An electron in a layer with a Coulomb-like wall potential and an electric field: Temple and Lehmann bounds

In effective atomic units, H = −½ d²/dz² + 1/z + 0.25z acts in the 1D continuum region 0 < z < 4, with ψ = 0 on both walls. The electric force is 0.25, towards the left wall. Enclose E, the lowest level.

Bounds, including intermediate ones, are rounded outwards (lower ones down, upper ones up). Gaps and percentages come from the printed numbers.

If E < ρ ≤ E₂, the second level, then (H − E)(H − ρ) ≥ 0. That gives Temple's E ≥ ⟨H⟩ − variance/(ρ − ⟨H⟩) whenever ⟨H⟩ < ρ. Since 1/z + 0.25z ≥ 1, and the second level without it is at least 1.233, E₂ ≥ 2.233. Rounding down, take ρ = 2.2.

Put z = 4x and write ψ = f(x). On 0 < x < 1,
  Hf = [−x f″ + (8 + 32x²)f]/(32x).
The measure is dx, and f needs f(0) = 0 and f(1) = 0. The first three basis functions are
  f₁ = x − x²,  Hf₁ = 5/16 − (1/4)x + x² − x³
  f₂ = x² − x³,  Hf₂ = −1/16 + (7/16)x − (1/4)x² + x³ − x⁴
  f₃ = x³ − x⁴,  Hf₃ = −(3/16)x + (5/8)x² − (1/4)x³ + x⁴ − x⁵
i, j | ⟨fᵢ, fⱼ⟩ | ⟨fᵢ, Hfⱼ⟩ | ⟨Hfᵢ, Hfⱼ⟩
1, 1 | 1/30 | 23/480 | 2069/26880
1, 2 | 1/60 | 31/1344 | 337/10752
2, 2 | 1/105 | 1/70 | 1901/80640
1, 3 | 1/105 | 89/6720 | 3109/161280
2, 3 | 1/168 | 191/20160 | 709/40320
3, 3 | 1/252 | 1/144 | 283/18480

Alone, f₁ has ⟨H⟩ = 23/16 ≈ 1.438 and variance 0.2427. Subtracting 0.2427/0.762 ≈ 0.319 gives E ≥ 1.119.
The 2×2 secular equation 1792ε² − 7392ε + 6887 = 0 has roots 1.4217 and 2.7034 (rounded up), so E ≤ 1.4217. Lehmann's vector, which maximizes the Temple bound, is near
  f = f₁ + 2f₂ = x + x² − 2x³,
  Hf = 3/16 + (5/8)x + ½x² + x³ − 2x⁴,
with ⟨H⟩ = 663/464 ≈ 1.4289 and variance 0.1064. Subtracting 0.1064/0.7711 ≈ 0.1380 gives E ≥ 1.290.
The 3×3 secular equation 768ε³ − 6864ε² + 18020ε − 13873 = 0 has roots 1.3974, 2.6361 and 4.9042 (rounded up), so E ≤ 1.3974. Lehmann's vector is near
  f = 2f₁ + 12f₂ − 9f₃ = 2x + 10x² − 21x³ + 9x⁴,
  Hf = −1/8 + (103/16)x − (53/8)x² + (49/4)x³ − 21x⁴ + 9x⁵,
with ⟨H⟩ = 586/419 ≈ 1.398568 and variance 0.003903. Subtracting 0.003903/0.8014 ≈ 0.004870 gives E ≥ 1.39369.

More polynomials close the gap, which is given relative to Δ = E₂ − E ≈ 1.07:
functions | Ritz upper | Temple with Ritz's vector | Lehmann lower | gap/Δ | seconds
1 | 1.44 | 1.11 | 1.11 | 0.31 | 0.002
2 | 1.43 | 1.25 | 1.29 | 0.13 | 0.002
3 | 1.3974 | 1.3893 | 1.3938 | 0.0034 | 0.003
4 | 1.3973 | 1.3887 | 1.3938 | 0.0033 | 0.005
6 | 1.396945 | 1.396901 | 1.396928 | 1.6e-5 | 0.006
8 | 1.3969442308 | 1.3969442136 | 1.3969442251 | 5.3e-9 | 0.01

The lower bound that each floor gives, with three functions (the last is min Hψ/ψ for a polynomial with one node):
floor | ρ | Lehmann
potential's minimum | 2.233 | 1.39404
local energy | 2.46 | 1.39494
At ρ = 2.2, raising the lower bound from 1.3938 to 1.3969442251 closes 87% of the 3-function gap.

The lowest level of H + gz is concave in g, with slope ⟨z⟩. Local-energy bounds put it above 1.418015 at g = 0.01, above 1.375788 at g = −0.01 and below 1.396945 at g = 0. The two chords give 2.1070 ≤ ⟨z⟩ ≤ 2.1157.